Free energy of the Ising model with couplings of both signs in a field on the dual martini lattice with two types of bond

The infinite dual martini lattice has sites A and B in each cell (x,y). With a bare letter meaning cell 0, the bonds of type 1 are the translates of A–A(1,0), A–A(0,1), A–A(1,−1), A–B and A–B(−1,0); those of type 2 are the translates of A–B(0,−1). Each site has a spin + or −, and δᵢⱼ is 1 for equal spins and 0 otherwise, while uᵢ is 1 for + and 0 for −. The Boltzmann weight has a factor (3/5)^δᵢⱼ for each bond of type 1, 2^δᵢⱼ for each bond of type 2 and 2^uᵢ for each site. Up to a shift of the energy's zero, that is H = −ΣJσᵢσⱼ − hΣσᵢ with βJ₁ = −0.255, βJ₂ = 0.347 and βh = 0.347. Z sums these weights on a box of N sites with free boundaries. Bound p = lim (ln Z)/N, which is −βf per site.

Bounds are rounded outwards (lower ones down, upper ones up). Gaps and percentages come from the printed numbers, unless stated otherwise.

Label sublattices by y mod 2, and give the states +, − independent probabilities (9/11, 2/11) on A₀; (2/7, 5/7) on A₁; (3/7, 4/7) on B₀; (5/6, 1/6) on B₁. By Gibbs–Bogoliubov, p is at least any state's entropy plus its mean log weight, here 0.5515 + 1.0931 ln(3/5) + 0.3107 ln 2 + 0.5915 ln 2, so p ≥ 0.6184.

Order the sites by y, then x, then letter, and write the weight as a product of one factor W per site, which depends on that site and on a few earlier ones, its shield. Summing over the last site turns its W into a number R(shield), and so on backwards, so each site multiplies Z by between min R and max R. Moving a positive factor from some sites in one W to their translates in another leaves p unchanged, and can make R more even. Each site is numbered 0, and its shield 1, 2, … is the first k of its list, but always includes those before the semicolon, with which it interacts.
A: B(−1,0), A(−1,0), A(1,−1), B(0,−1), A(0,−1); B(1,−1), A(2,−1), B(2,−1), A(3,−1), B(−2,0), A(−2,0)
B: A; B(1,−1), A(2,−1), A(1,−1), B(−1,0), B(2,−1), A(−1,0), A(3,−1), B(−2,0), B(3,−1), A(−2,0)

With nothing moved, only the sites that interact with site 0 matter.
A: W = (3/5)^(δ₀₁ + δ₀₂ + δ₀₃ + δ₀₅) · 2^(u₀ + δ₀₄). The 32 sums run from R(++−−−) = 2×18/25 = 36/25 to R(−−−+−) = 4 + 81/625 = 2581/625.
B: W = (3/5)^δ₀₁ · 2^u₀, so R(+) = 6/5 + 1 = 11/5, R(−) = 2 + 3/5 = 13/5.
Hence 36/25 × 11/5 ≤ e^(2p) ≤ 2581/625 × 13/5, and 0.576 ≤ p ≤ 1.187.

At k = 1, move factors from 2,5 of A to 0,3 of A; 3,5 of A to 0,2 of A; 1,2 of A to 0,1 of B; 4,5 of A to 0,1 of B; 3 of A to 0 of A and 1 of B to 0 of A.
A: W = (3/5)^(δ₀₁ + δ₀₂ + δ₀₃ + δ₀₅) · 2^(u₀ + δ₀₄) · (8/7)^(δ₀₂ + δ₀₃ − δ₂₅ − δ₃₅ + δ₄₅) · (8/9)^δ₁₂ · (6/7)^(u₀ − u₃) · (5/6)^u₀. The 32 sums run from R(++−+−) = 0.914 + 0.320 = 1.234 to R(−−−+−) = 1.9444 + 0.1152 ≈ 2.060.
B: W = (3/5)^δ₀₁ · 2^u₀ · (9/8)^δ₀₁ · (7/8)^δ₀₁ · (6/5)^u₁, so R(+) = 567/400 + 6/5 = 1047/400, R(−) = 2 + 189/320 = 829/320.
Hence, rounding outwards, 1.234 × 829/320 ≤ e^(2p) ≤ 2.060 × 1047/400, and 0.581 ≤ p ≤ 0.843.

Next, arbitrary moved factors are optimized for each side separately, the lower one by a local search. The upper bound is then the Markov entropy decomposition, which replaces the entropy per site by that of a site given its shield. Gaps are relative to Δ = p − 0.5745, the gain over uniformly random states, which is 0.139 at the midpoint of the best bounds.
k | shield states | p ≥ | p ≤ | gap/Δ | time
1 | 34 | 0.649 | 0.777 | 92% | 0.1 s
2 | 36 | 0.664 | 0.750 | 62% | 0.1 s
3 | 40 | 0.679 | 0.749 | 50% | 0.1 s
4 | 48 | 0.694 | 0.731 | 27% | 0.1 s
5 | 64 | 0.694 | 0.731 | 27% | 0.1 s
7 | 256 | 0.7080 | 0.7178 | 7.1% | 0.2 s
9 | 1,024 | 0.7093 | 0.7167 | 5.3% | 1 s
11 | 4,096 | 0.71271 | 0.71335 | 0.46% | 20 s

Adding A(1,−1) for B at k = 4 divides the gap by 1.9, while adding B(−1,0) for B at k = 5 doesn't change it to the digits shown. The Bethe approximation, 0.7154, lies 1.5% of Δ above the best upper bound. At k = 7, the upper bound is 1.187 with nothing moved, 0.9602 with one-site factors, 0.7235 with pairs, 0.7211 with triples, 0.7179 with four-site factors and 0.7178 with all. Leaving one site that doesn't interact with site 0 out of a k = 7 shield raises the unrounded upper bound by these shares of Δ: for A, B(1,−1) 7.4%, A(2,−1) 2.8%; for B, B(1,−1) 17%, A(2,−1) 10%, A(1,−1) 15%, B(−1,0) 2.0%, B(2,−1) 2.4%, A(−1,0) 1.5%.

The local distribution that attains the k = 11 upper bound has, uncertified, ⟨δᵢⱼ⟩ = 0.403 on type 1, ⟨δᵢⱼ⟩ = 0.705 on type 2 and ⟨uᵢ⟩ = 0.588, against 0.437, 0.621 and 0.591 in the product state. With the weight 2^(uᵢ) changed to w^(uᵢ), w = 20/11 gives p ≤ 0.65790 and w = 11/5 gives p ≤ 0.76993. As p is convex in ln w, with slope ⟨uᵢ⟩, chords to p ≥ 0.71271 prove 0.575 ≤ ⟨uᵢ⟩ ≤ 0.601, averaged over sites.